A ladder of bounds on the lowest ¹A₁, ³B₂ and ³A₁ levels of He₂H₂⁴⁺ (R × 3R/2 rectangle, R = 1.5 bohr)

Two electrons move in the continuum around fixed nuclei: He(1), He(2), H(1) and H(2) go round a rectangle, whose side He(1)–He(2) is R and whose side He(2)–H(1) is 3R/2, where R = 1.5. In atomic units Ĥ = h₁ + h₂ + 1/r₁₂, with h = −∇²/2 − 2/r_He(1) − 2/r_He(2) − 1/r_H(1) − 1/r_H(2). Energies omit the nuclear repulsion, 1/1.5 + 4/1.5 + 2·2/2.25 + 2·2/2.704 ≈ 6.590. The point group is C2v, with He(1) at (0, −0.75, −0.75), He(2) at (0, 0.75, −0.75), H(1) at (0, 0.75, 1.50) and H(2) at (0, −0.75, 1.50). In each of the sectors ¹A₁ (totally symmetric), ³B₂ (transforming like y) and ³A₁, the levels are E₀ ≤ E₁ ≤ …, with each multiplet counted once. Enclose E₀.

Bounds are rounded outwards (lower ones and ρ down, upper ones up). Percentage gaps come from the printed numbers.

The simplest bound unites the centres. With the hydrogen-like g_A = −∇²/2 − 6/r_A, h = (1/3)g_He(1) + (1/3)g_He(2) + (1/6)g_H(1) + (1/6)g_H(2), so dropping the repulsion and filling each g's shells gives at least −36 for singlets (1s²) and −22.5 for triplets (1s 2s). The states of h below −0.86 are counted by the eigenvalues above 1 of its Birman–Schwinger kernel. Expanding that in 2024 Sturmians, with a bound on the rest, shows that eigenvalue number 29 is at most 0.97, so there are only 28: 12×a₁ + 7×b₂ + 6×b₁ + 3×a₂. Gaussian orbitals |i⟩ approximate those, and 2×b₁ + 3×b₂ + 3×a₁ + a₂ more allow for correlation. Bounds on their residuals prove h ≥ Σ eᵢ|i⟩⟨i| − 0.86(1 − P), where P projects on all 37. These are the main ones used below, with their radius about the centre of charge, their mean inverse distance from each kind of centre (which shows where they sit) and their e:

orbital | √⟨r²⟩ | ⟨1/r_He(1)⟩ | ⟨1/r_H(1)⟩ | e
1a₁ | 1.19 | 1.37 | 0.43 | −4.485
1b₂ | 1.36 | 1.43 | 0.41 | −3.621
2a₁ | 1.66 | 0.54 | 0.95 | −2.959
2b₂ | 2.0 | 0.49 | 0.82 | −2.147
3a₁ | 2.1 | 0.62 | 0.53 | −2.090
4a₁ | 2.3 | 0.57 | 0.43 | −1.880
5a₁ | 2.3 | 0.61 | 0.41 | −1.718
3b₂ | 2.9 | 0.51 | 0.32 | −1.551

¹A₁ has 15·16/2 (a₁⊗a₁) + 10·11/2 (b₂⊗b₂) + 8·9/2 (b₁⊗b₁) + 4·5/2 (a₂⊗a₂) = 221 configurations. ³B₂ has 15·10 (a₁⊗b₂) + 8·4 (b₁⊗a₂) = 182 configurations. ³A₁ has 15·14/2 (a₁⊗a₁) + 10·9/2 (b₂⊗b₂) + 8·7/2 (b₁⊗b₁) + 4·3/2 (a₂⊗a₂) = 184 configurations. Without repulsion a configuration has its bare energy, the sum of its e. A state with an electron outside P is only known to lie above −4.485 − 0.86 = −5.345, a ceiling on every bound from these orbitals. Bazley's projection restores part of the repulsion: by Cauchy–Schwarz, 1/r₁₂ is at least the operator that is (Q r₁₂ Q)⁻¹ on a set Q of configurations and 0 elsewhere, so that replacement lowers every level.

Alone in Q, a configuration is lifted by 1/⟨r₁₂⟩, which is less than its true ⟨1/r₁₂⟩, while the others stay at their bare energies. The lowest few are:

sector | configuration | bare | ⟨r₁₂⟩ | bare + 1/⟨r₁₂⟩ | ⟨1/r₁₂⟩
¹A₁ | (1a₁)² | −4.485 − 4.485 = −8.970 | 1.253 | −8.17 | 1.06
¹A₁ | 1a₁ 2a₁ | −4.485 − 2.959 = −7.444 | 2.136 | −6.98 | 0.584
¹A₁ | (1b₂)² | −3.621 − 3.621 = −7.242 | 1.477 | −6.56 | 0.991
¹A₁ | 1a₁ 3a₁ | −4.485 − 2.090 = −6.575 | 2.032 | −6.08 | 0.682
³B₂ | 1a₁ 1b₂ | −4.485 − 3.621 = −8.106 | 1.734 | −7.53 | 0.649
³B₂ | 1a₁ 2b₂ | −4.485 − 2.147 = −6.632 | 2.498 | −6.23 | 0.456
³B₂ | 1b₂ 2a₁ | −3.621 − 2.959 = −6.580 | 2.313 | −6.15 | 0.491
³B₂ | 1a₁ 3b₂ | −4.485 − 1.551 = −6.036 | 2.736 | −5.67 | 0.435
³A₁ | 1a₁ 2a₁ | −4.485 − 2.959 = −7.444 | 2.273 | −7.00 | 0.497
³A₁ | 1a₁ 3a₁ | −4.485 − 2.090 = −6.575 | 2.170 | −6.11 | 0.556
³A₁ | 1a₁ 4a₁ | −4.485 − 1.880 = −6.365 | 2.376 | −5.94 | 0.498
³A₁ | 1a₁ 5a₁ | −4.485 − 1.718 = −6.203 | 2.285 | −5.77 | 0.522

With Q made of all configurations of the lowest orbitals (34 s in all), each sector's first two levels are bounded as follows:

orbitals | size of Q in ¹A₁ | E₀ ≥ | E₁ ≥ | size of Q in ³B₂ | E₀ ≥ | E₁ ≥ | size of Q in ³A₁ | E₀ ≥ | E₁ ≥
1 | 1 | −8.173 | −7.444 | 0 | −8.106 | −6.632 | 0 | −7.444 | −6.575
2 | 2 | −8.141 | −7.444 | 1 | −7.530 | −6.632 | 0 | −7.444 | −6.575
3 | 4 | −8.135 | −6.966 | 2 | −7.529 | −6.632 | 1 | −7.005 | −6.575
4 | 5 | −8.132 | −6.965 | 2 | −7.529 | −6.632 | 1 | −7.005 | −6.575
6 | 10 | −8.125 | −6.951 | 6 | −7.526 | −6.233 | 4 | −6.989 | −6.365
9 | 21 | −8.110 | −6.945 | 10 | −7.513 | −6.232 | 12 | −6.986 | −6.093
13 | 35 | −8.107 | −6.938 | 26 | −7.509 | −6.227 | 22 | −6.981 | −6.086
28 | 133 | −8.098 | −6.934 | 102 | −7.502 | −6.220 | 105 | −6.978 | −6.072
32 | 175 | −8.084 | −6.930 | 133 | −7.490 | −6.216 | 143 | −6.975 | −6.061
37 | 221 | −8.065 | −6.927 | 182 | −7.482 | −6.212 | 184 | −6.973 | −6.056

For a normalized ψ of K symmetrized correlated Gaussians, λ = ⟨Ĥ⟩ is an upper bound and r = (Ĥ − λ)ψ is the residual. If λ < ρ ≤ E₁, then (Ĥ − E₀)(Ĥ − ρ) ≥ 0, which gives Temple's E₀ ≥ λ − ‖r‖²/(ρ − λ). Even with half its kinetic energy, h is certified to stay above −7. So with T the electrons' kinetic energy and any s > 0, Ĥ + c ≥ (T + s)/2 for c = 14 + s/2. Dividing the product by Ĥ + c discounts the residual's short wavelengths, and gives the weighted bound E₀ ≥ λ − μ(ρ + c)/(ρ − λ) for a certified μ ≥ 2⟨r|(T + s)⁻¹|r⟩. Both norms are rounded up far enough to cover the rounding of λ.

¹A₁ has ρ = −6.927, s = 2 and c = 15:

K | λ | ‖r‖² | μ | Temple's bound | weighted bound | seconds
4 | −7.981 | 5.49 | 0.0907 | −13.19 | −8.676 | 0.2
8 | −8.009 | 3.87 | 0.0289 | −11.59 | −8.225 | 0.5
16 | −8.0212 | 2.10 | 0.00730 | −9.95 | −8.0751 | 1.2
32 | −8.02376 | 0.802 | 0.00115 | −8.756 | −8.03223 | 2.5
64 | −8.02414 | 0.408 | 0.000162 | −8.397 | −8.02534 | 7.0
128 | −8.024202 | 0.180 | 1.77×10⁻⁵ | −8.189 | −8.024333 | 24
256 | −8.0242085 | 0.0769 | 2.22×10⁻⁶ | −8.0943 | −8.0242249 | 86

In the last row ρ − λ = 1.0972085, so the weighted bound subtracts 2.22×10⁻⁶·8.073/1.0972085 ≤ 0.0000164.

³B₂ has ρ = −6.212, s = 2 and c = 15:

K | λ | ‖r‖² | μ | Temple's bound | weighted bound | seconds
4 | −7.434 | 5.77 | 0.0637 | −12.16 | −7.893 | 0.3
8 | −7.461 | 3.51 | 0.0184 | −10.28 | −7.591 | 0.6
16 | −7.4680 | 1.97 | 0.00421 | −9.04 | −7.4975 | 1.1
32 | −7.46956 | 1.02 | 0.000722 | −8.281 | −7.47461 | 2.4
64 | −7.469811 | 0.334 | 8.86×10⁻⁵ | −7.736 | −7.470431 | 7.0
128 | −7.4698407 | 0.171 | 1.10×10⁻⁵ | −7.606 | −7.4699176 | 24
256 | −7.4698441 | 0.0775 | 1.71×10⁻⁶ | −7.5315 | −7.4698561 | 88

In the last row ρ − λ = 1.2578441, so the weighted bound subtracts 1.71×10⁻⁶·8.788/1.2578441 ≤ 0.0000120.

³A₁ has ρ = −6.056, s = 5 and c = 16.5:

K | λ | ‖r‖² | μ | Temple's bound | weighted bound | seconds
4 | −6.910 | 3.70 | 0.0654 | −11.25 | −7.710 | 0.2
8 | −6.941 | 2.56 | 0.0310 | −9.84 | −7.307 | 0.5
16 | −6.957 | 1.59 | 0.0108 | −8.73 | −7.083 | 1.2
32 | −6.9622 | 0.789 | 0.00217 | −7.833 | −6.9873 | 3.1
64 | −6.96317 | 0.364 | 0.000360 | −7.365 | −6.96732 | 7.3
128 | −6.963320 | 0.212 | 4.96×10⁻⁵ | −7.197 | −6.963891 | 24
256 | −6.9633391 | 0.0724 | 6.34×10⁻⁶ | −7.0432 | −6.9634121 | 96

In the last row ρ − λ = 0.9073391, so the weighted bound subtracts 6.34×10⁻⁶·10.444/0.9073391 ≤ 0.0000730.

Here are the lower bounds together. In brackets is each one's gap to the best upper bound, relative to the ionization energy (the ion's ground energy, from a separate trial function, less this level's upper bound: −4.483 + 8.024 = 3.541 for ¹A₁, −4.483 + 7.469 = 2.986 for ³B₂, −4.483 + 6.963 = 2.480 for ³A₁).

method | ¹A₁ | ³B₂ | ³A₁
united centres | −36 (790%) | −22.5 (503%) | −22.5 (626%)
bare | −8.970 (27%) | −8.106 (21%) | −7.444 (19%)
Bazley, one configuration | −8.173 (4.2%) | −7.530 (2.0%) | −7.005 (1.7%)
Bazley, 37 orbitals | −8.065 (1.2%) | −7.482 (0.41%) | −6.973 (0.39%)
Temple | −8.0943 (2.0%) | −7.5315 (2.1%) | −7.0432 (3.2%)
weighted | −8.0242249 (0.00046%) | −7.4698561 (0.00040%) | −6.9634121 (0.0029%)
E₀ ∈ | [−8.0242249, −8.0242085] | [−7.4698561, −7.4698441] | [−6.9634121, −6.9633391]

³B₂ − ¹A₁ is in [0.5543524, 0.5543808], and the first row whose bound on ³B₂ proves that order is "Bazley, one configuration". ³A₁ − ¹A₁ is in [1.0607964, 1.0608858], and the first row whose bound on ³A₁ proves that order is "bare". Adding at least 6.590 for the centres puts ¹A₁ above −1.435, at least 2.565 above separated ground-state He⁺ + He⁺ + H⁺ + H⁺ (−2 − 2 = −4). Adding at least 6.590 for the centres puts ³B₂ above −0.880, at least 3.120 above separated ground-state He⁺ + He⁺ + H⁺ + H⁺. The lowest triplet is ³B₂, as the same methods give ³A₁ ≥ −6.9634121, ³B₁ ≥ −6.274 and ³A₂ ≥ −5.668. The last trial functions have these means, which are not bounds (Σ runs over the electrons, and equivalent centres are averaged):

state | kinetic energy | r₁₂ | 1/r₁₂ | Σ1/r_He(1) | Σ1/r_H(1)
¹A₁ | 3.433 | 1.49 | 0.843 | 2.640 | 0.870
³B₂ | 4.543 | 1.82 | 0.616 | 2.735 | 0.843
³A₁ | 2.872 | 2.43 | 0.458 | 1.868 | 1.411